Ground-state positivity for the Ising model in a tilted field on a single bond

Each site has a spin ½ with Pauli matrices X, Y, Z, and a string is a product of these. Without a trial state, bound ⟨O⟩ from below in every ground state, for
  (a) H = −2Z₁Z₂ − X₁ − 3X₂ − Z₁ − Z₂
    O = X₂
  (b) H = −Z₁Z₂ − 4X₁ − 4X₂ − 2Z₁ − 2Z₂
    O = X₂
  (c) H = Z₁Z₂ − 5X₁ − 5X₂ − Z₁ − Z₂
    O = X₁
  (d) H = 3Z₁Z₂ − 5X₁ − 5X₂ − 2Z₁ − 2Z₂
    O = X₂

Lower bounds are rounded down. Percentages come from the rounded numbers as printed.

(a) No operator A can lower a ground state's energy E₀, so ⟨A†[H, A]⟩ = ⟨A†(H − E₀)A⟩ ≥ 0. Write Re for the Hermitian part. Squares have nonnegative means in any state. Take
  A₁ = 4Z₂ − 3iY₂
    [H, A₁] = 12Z₁X₂ + 24iY₂ − 18Z₂ + 6X₂
    Re(A₁†[H, A₁]) = −144 + 36Z₁Z₂ + 150X₂ + 18Z₂
  A₂ = 9Y₂ + 6iZ₂ − 4iZ₁X₂ − 2iX₂
    A₂†A₂ = 137 − 108X₂ − 72Z₁Z₂ − 36Z₂ + 16Z₁
Let W = 2Re(A₁†[H, A₁]) + A₂†A₂, and compare it with O term by term:
operator | coefficient in W | in 192·O
X₂ | 2·150 − 108 = 192 | 192
Z₁Z₂ | 2·36 − 72 = 0 | 0
Z₂ | 2·18 − 36 = 0 | 0
Z₁ | 16 | 0
1 | 2·(−144) + 137 = −151 | 0
So 192·O = W + 151 − 16Z₁. As ⟨W⟩ ≥ 0 and no string's mean exceeds 1 in size, ⟨O⟩ ≥ (151 − 16)/192 = 45/64 ≥ 0.7031.

Numerically (uncertified) the mean is 0.739, of which the bound proves 95%.

(b) A commutator with H has mean 0 in any eigenstate. Take
  A₁ = 5Z₂ − 4iY₂
    [H, A₁] = 8Z₁X₂ + 40iY₂ − 32Z₂ + 16X₂
    Re(A₁†[H, A₁]) = −320 + 32Z₁Z₂ + 328X₂ + 64Z₂
  A₂ = 2X₂ − 2Z₁Z₂ − Z₂ + 4iZ₁Y₂
    A₂†A₂ = 25 − 16Z₁Z₂ + 4Z₁ − 16X₂ − 8Z₁X₂
  i[H, Y₂]/2 = −Z₁X₂ + 4Z₂ − 2X₂, whose mean is 0
Let W = Re(A₁†[H, A₁]) + 2A₂†A₂ − 16(i[H, Y₂]/2):
operator | in W | in 328·O
X₂ | 328 + 2·(−16) − 16·(−2) = 328 | 328
Z₁Z₂ | 32 + 2·(−16) = 0 | 0
Z₂ | 64 − 16·4 = 0 | 0
Z₁ | 2·4 = 8 | 0
Z₁X₂ | 2·(−8) − 16·(−1) = 0 | 0
1 | −320 + 2·25 = −270 | 0
So 328·O = W + 270 − 8Z₁. Thus ⟨O⟩ ≥ (270 − 8)/328 = 131/164 ≥ 0.7987.

Numerically the mean is 0.846, of which the bound proves 94%.

(c) Take
  A₁ = Z₁ − iY₁
    [H, A₁] = −2X₁Z₂ + 10iY₁ − 10Z₁ + 2X₁
    Re(A₁†[H, A₁]) = −20 + 20X₁ − 2Z₁Z₂ + 2Z₁
  A₂ = 4Y₁ + 4iZ₁ + iX₁Z₂ − iX₁
    A₂†A₂ = 34 − 32X₁ + 8Z₁Z₂ − 8Z₁ − 2Z₂
Let W = 4Re(A₁†[H, A₁]) + A₂†A₂:
operator | in W | in 48·O
X₁ | 4·20 − 32 = 48 | 48
Z₁Z₂ | 4·(−2) + 8 = 0 | 0
Z₁ | 4·2 − 8 = 0 | 0
Z₂ | −2 | 0
1 | 4·(−20) + 34 = −46 | 0
So 48·O = W + 46 + 2Z₂. Thus ⟨O⟩ ≥ (46 − 2)/48 = 11/12 ≥ 0.9166.

Numerically the mean is 0.982, of which the bound proves 93%.

(d) Take
  A₁ = 3Z₂ − 2iY₂
    [H, A₁] = −12Z₁X₂ + 30iY₂ − 20Z₂ + 8X₂
    Re(A₁†[H, A₁]) = −120 − 24Z₁Z₂ + 130X₂ + 16Z₂
  A₂ = 3X₂ + 2Z₁Z₂ − Z₂ − 4iZ₁Y₂
    A₂†A₂ = 30 + 24Z₁Z₂ − 4Z₁ − 16X₂ + 8Z₁X₂
  i[H, Y₂]/2 = 3Z₁X₂ + 5Z₂ − 2X₂, whose mean is 0
Let W = Re(A₁†[H, A₁]) + A₂†A₂ − 3(i[H, Y₂]/2):
operator | in W | in 120·O
X₂ | 130 − 16 − 3·(−2) = 120 | 120
Z₁Z₂ | −24 + 24 = 0 | 0
Z₂ | 16 − 3·5 = 1 | 0
Z₁ | −4 | 0
Z₁X₂ | 8 − 3·3 = −1 | 0
1 | −120 + 30 = −90 | 0
So 120·O = W + 90 − Z₂ + 4Z₁ + Z₁X₂. Thus ⟨O⟩ ≥ (90 − 1 − 4 − 1)/120 = 7/10 = 0.7.

Numerically the mean is 0.942, of which the bound proves 74%.